Weighted clusters for the transverse-field Ising ferromagnet on the square-hexagon-dodecagon lattice with the diameters of its hexagons, J = (−1, −0.5, −0.2, −0.6), h = 2.5

Spins 1/2 with Pauli matrices X, Y, Z sit on the infinite square-hexagon-dodecagon lattice with the diameters of its hexagons. Its 2D cell has twelve sites (A1 to A12), and A8(0,1) is A8 shifted by (0,1) cells. Each cell's 24 bonds form four symmetry classes:
class 1, J₁ = −1: A1–A12, A2–A7, A3–A11, A4–A5, A6–A10, A8–A9 (making dimers)
class 2, J₂ = −0.5: A1–A8(0,1), A2–A4, A3–A6(1,0), A5–A7, A9–A12(0,−1), A10–A11(−1,0) (making dimers)
class 3, J₃ = −0.2: A1–A2, A3–A7, A4–A10, A5–A9, A6–A8, A11–A12 (making dimers)
class 4, J₄ = −0.6: A1–A3, A2–A11, A4–A8, A5–A6, A7–A12, A9–A10 (diameters, making dimers)
H = Σ J ZᵢZⱼ − h Σ Xᵢ counts each bond once, with h = 2.5. Bound the ground-state energy per site, e.

Bounds are rounded outwards (lower ones down, upper ones up). Gaps and percentages come from the printed numbers.

Let z₁, z₂, z₃, z₄ be the means of ⟨ZZ⟩ over each class and x that of ⟨X⟩ over the sites. Then e = −0.5 z₁ − 0.25 z₂ − 0.1 z₃ − 0.3 z₄ − 2.5 x. A site's X term anticommutes with its half of its bonds, of norm 1.15. Their squares add, so e ≥ −√(2.5² + 1.15²) ≥ −2.7519.

Any state bounds e from above. These repeat a unit along the given cell vectors, perhaps with commuting or disjoint gates on top, so that interval arithmetic can evaluate them on the infinite lattice.
optimized unit | repeated by | e ≤
twelve unentangled spins | (1,0) (0,1) | −2.5 + 10⁻⁶
twelve spins with 24 commuting gates exp(−iθSᶻSᶻ), one a bond, in local axes | (1,0) (0,1) | −2.5798
two 12-site clusters | (1,0) (1,−2) | −2.5755
two 12-site clusters joined by four 4-site gates | (1,0) (1,−2) | −2.5855

For Anderson's cluster bound, spread one cell's total couplings, −6 for z₁, −3 for z₂, −1.2 for z₃, −3.6 for z₄ and −30 for x, over the matching terms in a cluster, to make an operator W. Averaged over its symmetry copies, ⟨W⟩ = 12e in the ground state, so e ≥ λ/12 for its lowest eigenvalue λ. The weights can be tuned, and other terms added with weights that cancel over equivalent places, since neither changes that average. These are five of 35 clusters tried with tuned weights, each the best trade-off of bound and simplicity in its size range, except III, picked as a weaker contrast:
I, A1 with its four neighbours and two further sites: A1, A12, A2, A8(0,1), A3, A7, A9(0,1)
II, a square with four of its six neighbours: A1, A2, A7, A3, A11, A12, A4, A5
III, a square with four of its eight neighbours: A1, A12, A9(0,1), A8(0,1), A2, A11, A5(0,1), A6(0,1)
IV, a square with four of its six neighbours and two further sites: A1, A2, A7, A3, A11, A12, A6(1,0), A8(0,1), A9(0,1), A10(1,0)
V, a square with its eight neighbours: A1, A12, A9(0,1), A8(0,1), A2, A11, A5(0,1), A6(0,1), A3, A7, A4(0,1), A10(0,1)

The table has certified lower bounds on e, with the number of free weights in brackets. The gap is from a row's best bound to the best trial state's energy, relative to that energy's magnitude, 2.5855.
cluster | sites | bonds by class | equal weights | tuned weights | added pair terms | added three-site terms | gap | seconds
I | 7 | 3+2+2+2 | −2.6239 | −2.5978 (11) | −2.5938 (39) | −2.5937 (148) | 0.32% | 2
II | 8 | 4+2+3+3 | −2.6100 | −2.5942 (7) | −2.5934 (21) | −2.5934 (74) | 0.31% | 0.9
III | 8 | 2+2+4+2 | −2.6719 | −2.6528 (1) | none free | none free | 2.6% | 0.3
IV | 10 | 5+4+3+3 | −2.6081 | −2.5908 (9) | −2.5887 (40) | not run | 0.12% | 3
V | 12 | 6+2+6+6 | −2.6158 | −2.5896 (5) | −2.5886 (17) | not run | 0.12% | 5
On V, tuned weights close 86% of the gap from −2.6158 and added pair terms 3.3%. The 7 sites of I beat the 8 of III by 0.0591.

Number the sites of II from 1 to 8. Each row's terms share its weight evenly.
for | terms | equal weight | mean in a ground state of that W | tuned weight
z₁ | 1–6, 4–5 | −3 | 0.219 | −0.5
z₁ | 2–3 | −1.5 | 0.246 | −5.1
z₁ | 7–8 | −1.5 | 0.226 | −0.4
z₂ | 2–7, 3–8 | −3 | 0.230 | −3
z₃ | 1–2, 3–4 | −0.8 | 0.104 | −1.2
z₃ | 5–6 | −0.4 | 0.101 | 0
z₄ | 1–4 | −1.2 | 0.184 | 0
z₄ | 2–5, 3–6 | −2.4 | 0.191 | −3.6
x | 1, 4 | −7.5 | 0.958 | −0.3
x | 2, 3 | −7.5 | 0.930 | −24.9
x | 5, 6 | −7.5 | 0.957 | −2.7
x | 7, 8 | −7.5 | 0.951 | −2.1
Equal weights let x be 0.930 on site 2 but 0.958 on the equivalent site 1. Tuning gives these two terms the weights −12 and −0.15, and both means become 0.953 in a mixture of the tuned W's lowest states. With these rounded weights, interval Cholesky factorization proves W ≥ −31.1320, so e ≥ −2.5944. The table's −2.5942 comes from a separate certificate, with the weights tuned to seven decimals.

The best lower bound is the table's entry for V with added pair terms, whose certificate isn't printed. So −2.5886 ≤ e ≤ −2.5855, which is 0.0855 to 0.0886 below the unentangled state's −2.5. Quantum Monte Carlo on 768 sites at temperature 1/10 gives an uncertified −2.5884 ± 0.0007.
uncertified mean | optimum of cluster V | best trial state | difference × coefficient in e
z₁ | 0.2180 | 0.2110 | 0.0035
z₂ | 0.1276 | 0.1123 | 0.0038
z₃ | 0.0779 | 0.0544 | 0.0024
z₄ | 0.1457 | 0.1303 | 0.0046
x | 0.9585 | 0.9630 | −0.0113
The last column adds up to 0.0030, which differs from cluster V's gap of 0.0031 owing to rounding.

Retuning cluster IV, without added terms, at other values of h gives these bounds, beside some of its uncertified means:
h | e ≥ | x
1 | −1.3745 | 0.47
1.5 | −1.6888 | 0.78
2 | −2.1209 | 0.92
3 | −3.0734 | 0.97
3.5 | −3.5618 | 0.98
4.5 | −4.5473 | 0.99
Used as a trial state at another h, the original ground state has energy e + (−x)(h − 2.5), which can't be below that row's bound. Since e ≤ −2.5855, h = 3 gives x ≤ (−3.0734 + 2.5855)/(−0.5) ≤ 0.976 and h = 2 gives x ≥ (−2.1209 + 2.5855)/0.5 ≥ 0.929.